The scattering length of the potential r e^(−r) + 12e^(−4r) in the s wave, bounded by its Born series

In the continuum in three dimensions, H = −∇² + g v(r) (ħ = 1, mass ½), with v(r) = r e^(−r) + 12e^(−4r). At zero energy and ℓ = 0 the radial function R approaches 1 − a/r. How tightly do N Born terms confine a at g = 0.8 and g = −0.46, and what changes with v multiplied by e^(−r)?

Bounds are rounded outwards (lower ones down, upper ones up), as is the limit on the eigenvalues x, but coefficients in formulas go to the nearest. Percentages, except shares of μ, come from the printed numbers.

Expand r R = Σ(−g)ⁿfₙ from the free solution f₀ = r. Later orders are bounded and solve −fₙ₊₁″ = v fₙ with fₙ₊₁(0) = 0. Then a = m₀g − m₁g² + m₂g³ − …, with mₙ = fₙ₊₁(∞).

v f₀ = r²e^(−r) + 12r e^(−4r)
f₁ = 51/8 − (6 + 4r + r²)e^(−r) − (3/8 + 3r/4)e^(−4r)
m₀ = 51/8 = 6.375
v f₁ = 51r e^(−r)/8 − (6r + 4r² + r³)e^(−2r) + 153e^(−4r)/2 − (72 + 387r/8 + 51r²/4)e^(−5r) − (9/2 + 9r)e^(−8r)
f₂ = 1583901/160000 − (51/4 + 51r/8)e^(−r) + (15/4 + 37r/8 + 7r²/4 + r³/4)e^(−2r) − 153e^(−4r)/32 + (9441/2500 + 2343r/1000 + 51r²/100)e^(−5r) + (27/256 + 9r/64)e^(−8r)
m₁ = 1583901/160000 ≈ 9.899381
m₂ = 130121009/7776000, m₃ ≈ 28.70331, m₄ ≈ 49.39346, m₅ ≈ 85.06281, m₆ ≈ 146.5183

These are moments of a positive measure μ on the eigenvalues x of the Birman–Schwinger kernel K = √v (−∇²)⁻¹ √v, and a = ∫ g dμ/(1 + gx). Here Tr K = 11/4 = 2.75 and Tr K² = 12813/4000 = 3.20325, which exceeds each x², so 0 < x < 1/0.55. For g > −0.55, Jensen's inequality for dμ shows that (51g/8)/(1 + 527967g/340000) is below a for repulsion and above it for attraction. For x dμ it gives a ≤ 51g/8 − 9.89938g²/(1 + 1.69038g). For (1 − 0.55x)dμ, whose mean is (m₁ − 0.55m₂)/(m₀ − 0.55m₁) ≈ 0.747966, it gives a ≥ 1.58055g/(1 + 0.747966g) + 4.79445g/(1 + 20g/11). With m₀m₂ − m₁² ≈ 8.6794, m₀m₃ − m₁m₂ ≈ 17.331 and m₁m₃ − m₂² ≈ 4.1294, the two-point Gauss rule sharpens the first formula to (51g/8 + 2.82996g²)/(1 + 1.99676g + 0.475767g²). Decimals are shown rounded, while these formulas, the Born sums and the bounds use unrounded ones. The tables use such rules for N moments, fixing nodes at the ends of the range as needed (Radau, Lobatto), and gaps are relative to a as found by direct integration.

At g = 0.8 the series diverges, its radius being below m₀/m₁ ≈ 0.6440:
N | Born sum | lower | upper | gap
1 | 5.100 | 2.07 | 5.10 | 127%
2 | −1.236 | 2.27 | 2.52 | 10%
3 | 7.332 | 2.353 | 2.407 | 2.3%
4 | −4.425 | 2.3816 | 2.3925 | 0.46%
5 | 11.76 | 2.38227 | 2.38312 | 0.036%
6 | −10.54 | 2.3829668 | 2.383046 | 0.0033%
Direct integration (uncertified) gives 2.3829720, so the upper bound has 87% of the slack at N = 4.

At g = −0.46 the sector has no bound state, since 0.46 < 0.55:
N | Born sum | lower | upper | gap
1 | −2.933 | −18.0 | −2.9 | 118%
2 | −5.027 | −15.8 | −10.2 | 44%
3 | −6.656 | −14.6 | −12.34 | 18%
4 | −7.941 | −13.73 | −12.810 | 7.2%
5 | −8.958 | −12.96 | −12.8380 | 0.95%
6 | −9.764 | −12.8492 | −12.839986 | 0.072%
7 | −10.40 | −12.84031 | −12.8400408 | 0.0021%
Direct integration (uncertified) gives −12.8400427, so the four-term sum misses by 38% and the Gauss rule by 0.23%.

With v multiplied by e^(−r):
v f₀ = r²e^(−2r) + 12r e^(−5r)
f₁ = 567/1000 − (3/8 + r/2 + r²/4)e^(−2r) − (24/125 + 12r/25)e^(−5r)
m₀ = 567/1000 = 0.567
v f₁ = 567r e^(−2r)/1000 − (3r/8 + r²/2 + r³/4)e^(−4r) + 1701e^(−5r)/250 − (9/2 + 774r/125 + 87r²/25)e^(−7r) − (288/125 + 144r/25)e^(−10r)
f₂ = 163971057/768320000 − (567/4000 + 567r/4000)e^(−2r) + (15/512 + 37r/512 + 7r²/128 + r³/64)e^(−4r) − 1701e^(−5r)/6250 + (82017/600250 + 7158r/42875 + 87r²/1225)e^(−7r) + (108/3125 + 36r/625)e^(−10r)
m₁ ≈ 0.2134151
m₂ ≈ 0.09419052, m₃ ≈ 0.04289961
Now Tr K = 73/100 = 0.73 and Tr K² = 12475551/54880000 ≈ 0.22732, so 0 < x < 1/2. For g > −2, 0.218060g/(1 + 0.178598g) + 0.348940g/(1 + g/2) ≤ a ≤ 567g/1000 − 0.213415g²/(1 + 0.441349g). At g = 0.8 that is 0.35203 ≤ a ≤ 0.35266, around the integrated 0.3523833, a gap of 0.18% instead of 2.3%. The Gauss rule (567g/1000 + 0.0911766g²)/(1 + 0.537199g + 0.0360772g²) gives a ≥ 0.3523788. Numerically, the largest x is 1/2.175 instead of 1/0.5805, and its share of μ 78% instead of 88%.